10 bosons with Coulomb, linear and harmonic forces in 2D

In the 2D continuum (ħ = 1), 10 bosons have H = Σ pᵢ²/2 + Σ (−1/rᵢⱼ + rᵢⱼ + rᵢⱼ²), with 45 pairs. Bound the lowest energy E at zero total momentum.

Final and intermediate bounds are rounded outwards (lower ones down, upper ones up), with their coefficients rounded in the safe direction. Gaps come from the printed numbers.

1. Hall and Post's identity. At zero total momentum Σ pᵢ² = Σ (pᵢ − pⱼ)²/10, so H is 1/5 of a sum over pairs of h = −∇² − 5/r + 5r + 5r².

2. A Coulomb envelope. Positive powers of r are convex in 1/r, so they lie above their tangents, and −∇² − g/r ≥ −g²/(2ℓ + 1)² at angular momentum ℓ.
Touching at r = 0.1, h ≥ −∇² + 1.15 − 5.06/r ≥ 1.15 − 5.06²/1 ≥ −24.46.
So E ≥ 9(−24.46) ≥ −220.2.

3. Local energies. If φu > 0 and Q = r(h − ε)(φu)/φ ≥ 0, then h ≥ ε at that angular momentum, by Barta's inequality. The polynomial u is the series solution of Q = 0, cut off and rounded down.
ε = −25.6, φ = exp(−5.1r − 0.55r²): Q = −ru″ − (1 − 10.2r − 2.2r²)u′ + (0.1 + 1.79r − 6.22r² + 3.79r³)u.
Then u = 1 + 0.1r gives Q ≥ 2.82r − 5.83r² + 3.16r³ + 0.379r⁴ ≥ 0, as 5.83² ≤ 4·2.82·3.16.
ε = −23.82, φ = exp(−5.4r − 0.55r²): Q = −ru″ − (1 − 10.8r − 2.2r²)u′ + (0.4 − 3.14r − 6.88r² + 3.79r³)u.
Then u = 1 + 0.4r + 0.33r² gives Q ≥ 0.02r + 0.004r² + 1.45r³ − 0.755r⁴ + 1.25r⁵ ≥ 0, as 0.755² ≤ 4·1.45·1.25.
The first polynomial gives E ≥ 9(−25.6) = −230.4, and the last E ≥ 9(−23.82) ≥ −214.4.

4. A trial state. With all 10 in exp(−r²/2), the relative motion has the oscillator energy 9, half of it kinetic, and Σ⟨1/rᵢⱼ⟩ = 45·√(π/2) ≥ 56.399, Σ⟨rᵢⱼ⟩ = 45·√(π/2) ≤ 56.400 and Σ⟨rᵢⱼ²⟩ = 45·2 = 90.

5. The upper bound. Stretching that state by t gives ⟨H⟩ ≤ 9/(2t²) − 56.399/t + 56.4t + 90t². At t = 0.154, E ≤ −165.6.

Result: −214.4 ≤ E ≤ −165.6. Relative to the trial state's kinetic energy, (9/2)/0.154² ≈ 190, the gaps are 28.7% (Coulomb envelope), 34.1% (first polynomial) and 25.7% (last polynomial). The pair's numerical solution, which guided each ε, would give −213.6 (uncertified).

Second case. 10 bosons have H = Σ pᵢ²/2 + Σ (−2/rᵢⱼ + rᵢⱼ + rᵢⱼ²/4), with 45 pairs.

1. Hall and Post's identity. At zero total momentum Σ pᵢ² = Σ (pᵢ − pⱼ)²/10, so H is 1/5 of a sum over pairs of h = −∇² − 10/r + 5r + 5r²/4.

2. A Coulomb envelope.
Touching at r = 0.05, h ≥ −∇² + 0.509375 − 10.0128125/r ≥ 0.509375 − 10.0128125²/1 ≥ −99.75.
So E ≥ 9(−99.75) = −3591/4 ≥ −897.8.

3. Local energies.
ε = −140, φ = exp(−11r − 0.27r²): Q = −ru″ − (1 − 22r − 1.08r²)u′ + (1 + 20.08r − 6.88r² + 0.9584r³)u.
Then u = 1 + r gives Q ≥ 43.0r + 14.2r² − 5.93r³ + 0.958r⁴ ≥ 0, as 5.93² ≤ 4·14.2·0.958.
ε = −124, φ = exp(−11r − 0.27r²): Q = −ru″ − (1 − 22r − 1.08r²)u′ + (1 + 4.08r − 6.88r² + 0.9584r³)u.
Then u = 1 + r + 6.7r² gives Q ≥ 0.28r + 299r² + 35.8r³ − 45.2r⁴ + 6.42r⁵ ≥ r²(r − 4.3)²(10.0 + 6.42r), term by term.
ε = −110, φ = exp(−11r − 0.27r²): Q = −ru″ − (1 − 22r − 1.08r²)u′ + (1 − 9.92r − 6.88r² + 0.9584r³)u.
Then u = 1 + r + 3.2r² + 14r³ + 56r⁴ gives Q ≥ 0.28r + 2.28r² + 11.2r³ + 4860r⁴ − 407r⁵ − 372r⁶ + 53.6r⁷ ≥ r⁴(r − 5.13)²(177.9 + 53.6r), term by term.
ε = −99.67, φ = exp(−11r − 0.27r²): Q = −ru″ − (1 − 22r − 1.08r²)u′ + (1 − 20.25r − 6.88r² + 0.9584r³)u.
Then u = 1 + r + 0.687r² + 0.540r³ + 1.11r⁴ + 3.43r⁵ + 9.99r⁶ gives Q ≥ 0.002r + 0.005r² + 0.07057r³ + 0.08644r⁴ + 0.3509r⁵ + 1270r⁶ − 160.1r⁷ − 65.45r⁸ + 9.574r⁹ ≥ r⁶(r − 5.561)²(41.032 + 9.574r), term by term.
The first polynomial gives E ≥ 9(−140) = −1260, and the last E ≥ 9(−99.67) ≥ −897.1.

4. A trial state. As in the last case.

5. The upper bound. Stretching that state by t gives ⟨H⟩ ≤ 9/(2t²) − 112.79/t + 56.4t + 45t²/2. At t = 0.08, E ≤ −702.0.

Result: −897.1 ≤ E ≤ −702.0. Relative to the trial state's kinetic energy, (9/2)/0.08² ≈ 703, the gaps are 27.9% (Coulomb envelope), 79.4% (first polynomial) and 27.8% (last polynomial). The pair's numerical solution would give −895.3 (uncertified).

Third case. 10 bosons have H = Σ pᵢ²/2 + Σ (1/rᵢⱼ + 2rᵢⱼ + rᵢⱼ²/2), with 45 pairs.

1. Hall and Post's identity. At zero total momentum Σ pᵢ² = Σ (pᵢ − pⱼ)²/10, so H is 1/5 of a sum over pairs of h = −∇² + 5/r + 10r + 5r²/2.

2. A Coulomb envelope.
Touching at r = 0.66, h ≥ −∇² + 16.467 − 0.79348/r ≥ 16.467 − 0.79348²/1 ≥ 15.837.
So E ≥ 9·15.837 ≥ 142.53.

3. Local energies.
ε = 18.2, φ = exp(−r − 0.63r²): Q = −ru″ − (1 − 2r − 2.52r²)u′ + (6 − 16.68r + 7.48r² + 0.9124r³)u.
Then u = 1 + 6r gives Q ≥ 31.3r − 77.5r² + 45.7r³ + 5.47r⁴ ≥ r(r − 0.75)²(53.9 + 5.47r), term by term.
ε = 19.0, φ = exp(−1.7r − 0.63r²): Q = −ru″ − (1 − 3.4r − 2.52r²)u′ + (6.7 − 19.37r + 5.716r² + 0.9124r³)u.
Then u = 1 + 6.7r + 12r² gives Q ≥ 0.3r + 54.8r² − 133r³ + 74.7r⁴ + 10.9r⁵ ≥ r²(r − 0.77)²(91.4 + 10.9r), term by term.
ε = 19.3, φ = exp(−2.3r − 0.63r²): Q = −ru″ − (1 − 4.6r − 2.52r²)u′ + (7.3 − 22.07r + 4.204r² + 0.9124r³)u.
Then u = 1 + 7.3r + 16.2r² + 14.3r³ gives Q ≥ 0.089r² + 57.44r³ − 132.8r⁴ + 74.89r⁵ + 13.04r⁶ ≥ r³(r − 0.75)²(94.4 + 13.04r), term by term.
ε = 19.56, φ = exp(−3r − 0.63r²): Q = −ru″ − (1 − 6r − 2.52r²)u′ + (8 − 26.04r + 2.44r² + 0.9124r³)u.
Then u = 1 + 8r + 21.49r² + 27.12r³ + 17.14r⁴ gives Q ≥ 0.0224r³ + 107.03r⁴ − 187.78r⁵ + 66.565r⁶ + 15.638r⁷ ≥ r⁴(r − 1.034)²(98.904 + 15.638r), term by term.
The first polynomial gives E ≥ 9·18.2 = 163.8, and the last E ≥ 9·19.56 = 176.04.

4. A trial state. With all 10 in exp(−r²/2), the relative motion has the oscillator energy 9, half of it kinetic, and Σ⟨1/rᵢⱼ⟩ = 45·√(π/2) ≤ 56.400, Σ⟨rᵢⱼ⟩ = 45·√(π/2) ≤ 56.400 and Σ⟨rᵢⱼ²⟩ = 45·2 = 90.

5. The upper bound. Stretching that state by t gives ⟨H⟩ ≤ 9/(2t²) + 56.4/t + 112.8t + 45t². At t = 0.64, E ≤ 189.74.

Result: 176.04 ≤ E ≤ 189.74. Relative to the trial state's kinetic energy, (9/2)/0.64² ≈ 11.0, the gaps are 429% (Coulomb envelope), 236% (first polynomial) and 125% (last polynomial). The pair's numerical solution would give 177.43 (uncertified).